Delsarte–Yudin bounds for 32 pure states on ℂP² with the double-Gaussian potential exp(−4r²) − 0.5 exp(−12r²)

N = 32 pure states of a system with 3 levels act as classical particles. Unit vectors x and y have the distance r = √(1 − |⟨x,y⟩|²). The energy E sums exp(−4r²) − 0.5 exp(−12r²) over all 496 pairs, and E₀ is its minimum. Particles may coincide.

Bounds are rounded outwards (lower ones down, upper ones up). Gaps and the slack on the trial come from the printed bounds, and shares of the slack are rounded so that they add up.

Write exp(−4r²) − 0.5 exp(−12r²) as f(t), with t = |⟨x,y⟩|². The zonal polynomials of ℂP² are P₁ = (3t − 1)/2, P₂ = (10t² − 8t + 1)/3, P₃ = (35t³ − 45t² + 15t − 1)/4, P₄ = (126t⁴ − 224t³ + 126t² − 24t + 1)/5, P₅ = (462t⁵ − 1050t⁴ + 840t³ − 280t² + 35t − 1)/6, … By the addition theorem, each structure factor S_k = 1 + (1/16) Σ_pairs P_k(t) is a sum of squares. For h = Σ c_k P_k,
E = 512 c₀ − 16 h(1) + Σ_pairs (f − h) + 16 Σ_(k≥1) c_k S_k,
so E₀ ≥ 512 c₀ − 16 h(1) if h ≤ f and c₁, c₂, … ≥ 0. Numerically f = 0.107 + 0.295 P₁ + 0.225 P₂ + 0.0486 P₃ − 0.0460 P₄ − 0.0575 P₅ − 0.0387 P₆ + … The negative P₄ term rules out h = f.

Linear programs find h, and interval arithmetic proves h ≤ f. The dual optimum (uncertified) gives a particle w partners at each contact point t, and its first negative S_k shows the least degree worth trying next.
degree | t (w) with w ≥ 0.01 | f(t) | lower bound | next S_k ≤ −0.002 (k ≤ 20) | seconds
1 | 0.312 (31) | 0.064 | 31.55 | S₂ = −4.4 | 0.03
2 | 0 (9.3), 0.444 (21.6), 1 (0.07) | 0.018, 0.108, 0.5 | 40.500 | S₃ = −2.1 | 0.03
3 | 0 (8), 0.4 (22.2), 1 (0.78) | 0.018, 0.09, 0.5 | 40.688 | S₅ = −0.26 | 0.04
5 | 0.006 (8.3), 0.403 (22), 1 (0.76) | 0.019, 0.091, 0.5 | 40.730 | – | 0.04

The best of 300 descents puts the particles on 19 sites, to within r = 0.02: 13 sites holding 2 and 6 sites holding 1. Between sites t runs from 0.001 to 0.595. Its S_k start 0.0041, 0.030, 0.49, 4.6, 0.38, 1.8. Its verified energy gives 40.730 ≤ E₀ ≤ 41.243. Random positions average 52.88, so the correlation energy (the amount that the upper bound saves) is 11.64. Relative to the correlation energy, the gap is 83% at degree 1, 6.4% at 2, 4.8% at 3 and 4.4% at 5.

A short certificate is exactly
h = 0.09506 + 0.2465 P₁ + 0.1476 P₂ + 0.0108 P₃,
with h ≤ f proved on 10 subintervals. It has h(1) = 0.49996 against f(1) = 0.5, so E₀ ≥ 40.671. Its slack on the trial is 0.572. From unrounded values, the S_k supply 30.1% of that, including S₁ (2.9%), S₂ (12.3%) and S₃ (14.9%). The table shares out the rest, assigning the trial's pairs to the nearest local minimum of f − h.
t | P₁, P₂, P₃ | f | h | pairs | share of slack
0 | −0.5, 0.333, −0.25 | 0.01831 | 0.01831 | 126 | 14.1%
0.4 | 0.1, −0.2, 0.01 | 0.09034 | 0.09030 | 357 | 55.7%
1 | 1, 1, 1 | 0.50000 | 0.49996 | 13 | 0.1%

The same h gives E₀ ≥ 0.04753N² − 0.24998N for every N.
N | lower | trial's sites × occupancy | upper
30 | 35.277 | 12×2 + 6×1 | 35.817
31 | 37.926 | 10×2 + 11×1 | 38.754
32 | 40.671 | 13×2 + 6×1 | 41.243
33 | 43.510 | 13×2 + 7×1 | 44.192
34 | 46.445 | 14×2 + 6×1 | 47.142

Must particles come close? If all pairs have r ≥ r₀, h ≤ f is only needed there, and degree 20 gives E ≥ 40.825 for r₀ = 0.05, E ≥ 41.094 for r₀ = 0.1 and E ≥ 41.954 for r₀ = 0.2. The last exceeds the upper bound, so every ground state has a pair with r < 0.2.